The ground-state spin of Fe₈ as an 8-site fragment of the face-centred cubic lattice

All 8 sites are Fe³⁺ (s = 5/2). H = Σ J Sᵢ·Sⱼ over 15 bonds (model values, cm⁻¹):
J = 60 on 1–2, 1–3, 1–5, 3–5, 4–6, 4–8, 6–8, 7–8
J = 20 on 1–7, 2–7, 2–8
J = 10 on 2–4, 2–6, 3–7, 5–7
Without diagonalizing, which total spin from 0 to 20 has the least energy E(S)? M is the total Sᶻ.

Bounds are rounded outwards (lower ones down, upper ones up). Differences and the percentage come from the printed bounds.

Lieb–Mattis fails on the loop 1–2–7–1, with its 3 antiferromagnetic bonds. A best collinear state turns 2, 3, 4, 7 down and frustrates 1–5, 2–4, 2–7, 3–7, 6–8, for an energy −3625 + 2×1000 = −1625 and |M| = 0.

S(A) sums the spins on the sites A, and a ⊗ b → c gives the sizes of two spins and of their sum. In a coupled state Sᵢ acts as gᵢS(A) (projection theorem), with g = 1 at first. Joining A to B adds the energy K times the product S(A)·S(B), where K = Σ J gᵢgⱼ over the bonds between them:
  S₄ with S₆, 5/2 ⊗ 5/2 → 2: product (6 − 8.75 − 8.75)/2 = −5.75, K = 60, energy −345; g scales by 1/2 and 1/2.
  S(4,6) with S₇, 2 ⊗ 5/2 → 9/2: product (24.75 − 6 − 8.75)/2 = 5, K = 0, energy 0; g scales by (6 + 5)/24.75 = 4/9 and 5/9.
  S(4,6,7) with S₈, 9/2 ⊗ 5/2 → 2: product (6 − 24.75 − 8.75)/2 = −13.75, K = 2×60×(2/9) + 60×(5/9) = 60, energy −825; g scales by (24.75 − 13.75)/6 = 11/6 and −5/6.
  S₁ with S(4,6,7,8), 5/2 ⊗ 2 → 9/2: product (24.75 − 8.75 − 6)/2 = 5, K = 20×(55/54) = 550/27, energy 2750/27; g scales by (8.75 + 5)/24.75 = 5/9 and 4/9.
  S₃ with S₅, 5/2 ⊗ 5/2 → 2: product (6 − 8.75 − 8.75)/2 = −5.75, K = 60, energy −345; g scales by 1/2 and 1/2.
  S₂ with S(3,5), 5/2 ⊗ 2 → 9/2: product (24.75 − 8.75 − 6)/2 = 5, K = 0, energy 0; g scales by (8.75 + 5)/24.75 = 5/9 and 4/9.
  S(1,4,6,7,8) with S(2,3,5), 9/2 ⊗ 9/2 → 0: product (0 − 24.75 − 24.75)/2 = −24.75, K = 60×(5/9)×(5/9) + 2×60×(2/9)×(5/9) + 2×10×(44/243)×(5/9) + 20×(110/243)×(5/9) + 2×10×(2/9)×(110/243) + 20×(−10/27)×(5/9) = 3100/81, energy −8525/9.
So min E ≤ −2×345 − 825 + 2750/27 − 8525/9 = −63730/27, with S = 0. A matrix-product state certifies E(1) ≤ −2367.9. Any sector with a lower bound above that is out.

Split H − 140M into solvable pieces, whose minima add up to a lower bound. M′ is a piece's own M:
  30 S₁·S₂ − 5M′ is least at 5/2 ⊗ 5/2 → 0: 30×(−8.75) − 5×0 = −262.5; likewise S₇·S₈
  10 S₃·S₅ − 40M′ is least at 5/2 ⊗ 5/2 → 3: 10×(−2.75) − 40×3 = −147.5; likewise S₄·S₆
  10 S₁·S(2,3) is least at 5/2 ⊗ 5 → 5/2: 10×(−15) = −150; likewise S₁·S(2,5), S₈·S(4,7) and S₈·S(6,7)
  5 S(1,2,7)² − 35M′ is least at spin 5/2: 5×8.75 − 35×(5/2) = −43.75; likewise S(2,7,8)²
  20 S(1,3,5)² − 60M′ is least at spin 1/2: 20×0.75 − 60×(1/2) = −15; likewise S(4,6,8)²
  5 S(1,3,5,7)² − 40M′ is least at spin 3: 5×12 − 40×3 = −60; likewise S(2,4,6,8)²
Bonds in several pieces get their full J: 30 + 3×10 = 60 on 1–2; 40 + 2×10 = 60 on 1–3, 3–5; 2×10 = 20 on 1–7, 2–7 (and bonds equivalent by symmetry). The pieces' fields total 60 + 40 + 35 + 5 = 140 on 1, 8; 40 + 2×35 + 5 = 115 on 2, 7; 60 + 2×40 = 140 on 3, 4, 5, 6. The field missing on single spins costs at most 2×25×(5/2) = 125. Subtract the squares' s(s+1) terms, 1662.5. The sum is −2×262.5 − 2×147.5 − 4×150 − 2×43.75 − 2×15 − 2×60 − 125 − 1662.5 = −3445, so at M = S, E(S) ≥ −3445 + 140S. That reaches −2367.9 at S ≈ 7.69, and excludes S ≥ 8.

A moment bound minimizes ⟨H⟩ requiring only ⟨O†O⟩ ≥ 0 for spin polynomials O of a given degree (at degree 3, scalars and vectors on connected sites), and that S² acts as S(S+1) in the moments used. Optimality adds two facts about a sector's lowest state: ⟨[H, Sᵢ·Sⱼ×Sₖ]⟩ = 0, and ⟨[O, [H, O]]⟩ ≥ 0 for O = Σ c Sᵢ·Sⱼ. Certified bounds on E(S) (costs are for S = 1), with a dash where one wasn't run:
S | multiplets | degree 1 (10 moments, <0.1 s) ≥ | degree 2 (109, 0.1 s) ≥ | + optimality (109, 0.3 s) ≥ | + degree 3 (547, 1 s) ≥ | trial ≤
0 | 2666 | −2639.6 | −2374.7 | −2374.4 | −2373.8 | −2367.7
1 | 7700 | −2645.4 | −2373.4 | −2373.2 | −2371.8 | −2367.9
2 | 11,900 | −2651.9 | −2369.0 | −2368.8 | −2366.8 | −2365.1
3 | 14,875 | −2654.2 | −2359.0 | – | – | –
4 | 16,429 | −2649.3 | −2340.9 | – | – | –
5 | 16,576 | −2635.3 | −2304.7 | – | – | –
6 | 15,520 | −2603.6 | −2238.1 | – | – | –
7 | 13,600 | −2541.8 | −2140.9 | – | – | –
The spins not listed are already excluded.

Degree 1 removes none; degree 2 removes S = 3 to 7; optimality removes none; degree 3 removes S = 2. E(1) is enclosed to 3.9 cm⁻¹ (0.16% of 2367.9). The bounds don't decide between S = 0 and 1. The trial energy for S = 0 is 0.2 cm⁻¹ above that for 1, and E(0) is enclosed to 6.1.

Uncertified mean ⟨Sᶻᵢ⟩ at M = S = 1 in the last relaxation (trial state in brackets): −0.57 (−0.65) on {1,8}, 0.55 (0.64) on {2,7}, 0.26 (0.26) on {3,4,5,6}. Over all sites they add up to M, apart from rounding.